Five particles with a Gaussian well in two dimensions: the lowest level of each permutation symmetry

Five particles of equal mass move in the two-dimensional continuum at zero total momentum, with H = Σpᵢ²/2m + Σv(rᵢⱼ) over 10 pairs and v(r) = −8 exp(−r²). Units are ħ = m = 1. Functions of their positions are sorted by Young diagrams, from the symmetric [5] to the antisymmetric [1,1,1,1,1]. Bound the bottom E of the spectrum for each diagram. Which orderings follow?

Bounds and ranges are rounded outwards (lower ends down, upper ends up). Gaps come from the printed numbers.

Pairs. At zero total momentum H is the sum over pairs of ap² + v with a = 2/5 (Hall–Post), so an even pair is above that operator's lowest even level, and an odd pair above its lowest odd one (0 if there is none). These are at least −4.834 and −2.148. On average, even pairs outnumber odd ones by the diagram's content, Σ(column − row).
Stars. H is also half the sum, over each choice of a central particle, of the others moving independently around it in ap² + v with a = 1/4 (Lévy-Leblond). They must fill its levels as if each column of the diagram were one kind of fermion. Let Fₙ be the sum of the lowest n states; labels such as 1p count the levels within a partial wave. A column of length n then contributes [(5 − n)Fₙ + nFₙ₋₁]/2. The lowest states are at or above −5.428 (1s), −3.141 (1p ×2) and −1.457 (2s).
diagram | content | even, odd pairs | pairs: E ≥
[5] | 10 | 10, 0 | −48.34
[4,1] | 5 | 7.5, 2.5 | −41.63
[3,2] | 2 | 6, 4 | −37.60
[3,1,1] | 0 | 5, 5 | −34.91
[2,2,1] | −2 | 4, 6 | −32.23
[2,1,1,1] | −5 | 2.5, 7.5 | −28.20
[1,1,1,1,1] | −10 | 0, 10 | −21.48
Stars beat pairs for none of these; for [1,1,1,1,1] they give 2.5 F₄ ≥ −32.92.

Upper bounds come from one determinant for each column, a product that has exactly that symmetry because the columns fill nested sets of oscillator orbitals, the lowest being exp(−r²/2s), filled in the order x, y, xx, xy, …. With Q quanta, their internal kinetic energy is (Q + 4)/2s, and their potential energy is a sum of Talmi integrals Iₖ, the means of v in the densities r²ᵏ exp(−r²/2s). As v is concave in r², any tangent α + λr² lies above it, and that solvable problem bounds E from the same side (envelope theory). The gap to the best lower bound is relative to the size of the lower bound.
diagram | Q | ⟨V⟩ | s | E ≤ | envelope: E ≤ | gap
[5] | 0 | 10I₀ | 0.144 | −48.22 | −46.30 | 0.25%
[4,1] | 1 | (15/2)I₀ + (5/2)I₁ | 0.154 | −41.32 | −38.57 | 0.74%
[3,2] | 2 | (23/4)I₀ + (7/2)I₁ + (3/4)I₂ | 0.164 | −34.78 | −31.14 | 7.5%
[3,1,1] | 2 | 5I₀ + 5I₁ | 0.162 | −34.51 | −31.14 | 1.1%
[2,2,1] | 3 | (7/2)I₀ + (11/2)I₁ + I₂ | 0.172 | −28.13 | −24.02 | 13%
[2,1,1,1] | 4 | (19/8)I₀ + (15/2)I₁ − (17/8)I₂ + (9/4)I₃ | 0.188 | −22.71 | −17.23 | 19%
[1,1,1,1,1] | 6 | (79/8)I₁ − (19/4)I₂ + (39/8)I₃ | 0.22 | −11.71 | −4.78 | 45%

What follows. The bounds order 19 of the 21 pairs of diagrams, through chains of these steps: [5] is below [4,1]; [4,1] is below [3,2] and [3,1,1]; [3,2] and [3,1,1] are below [2,2,1] and [2,1,1,1]; [2,2,1] and [2,1,1,1] are below [1,1,1,1,1]. The step from [5] to [4,1] costs between 6.59 and 7.02.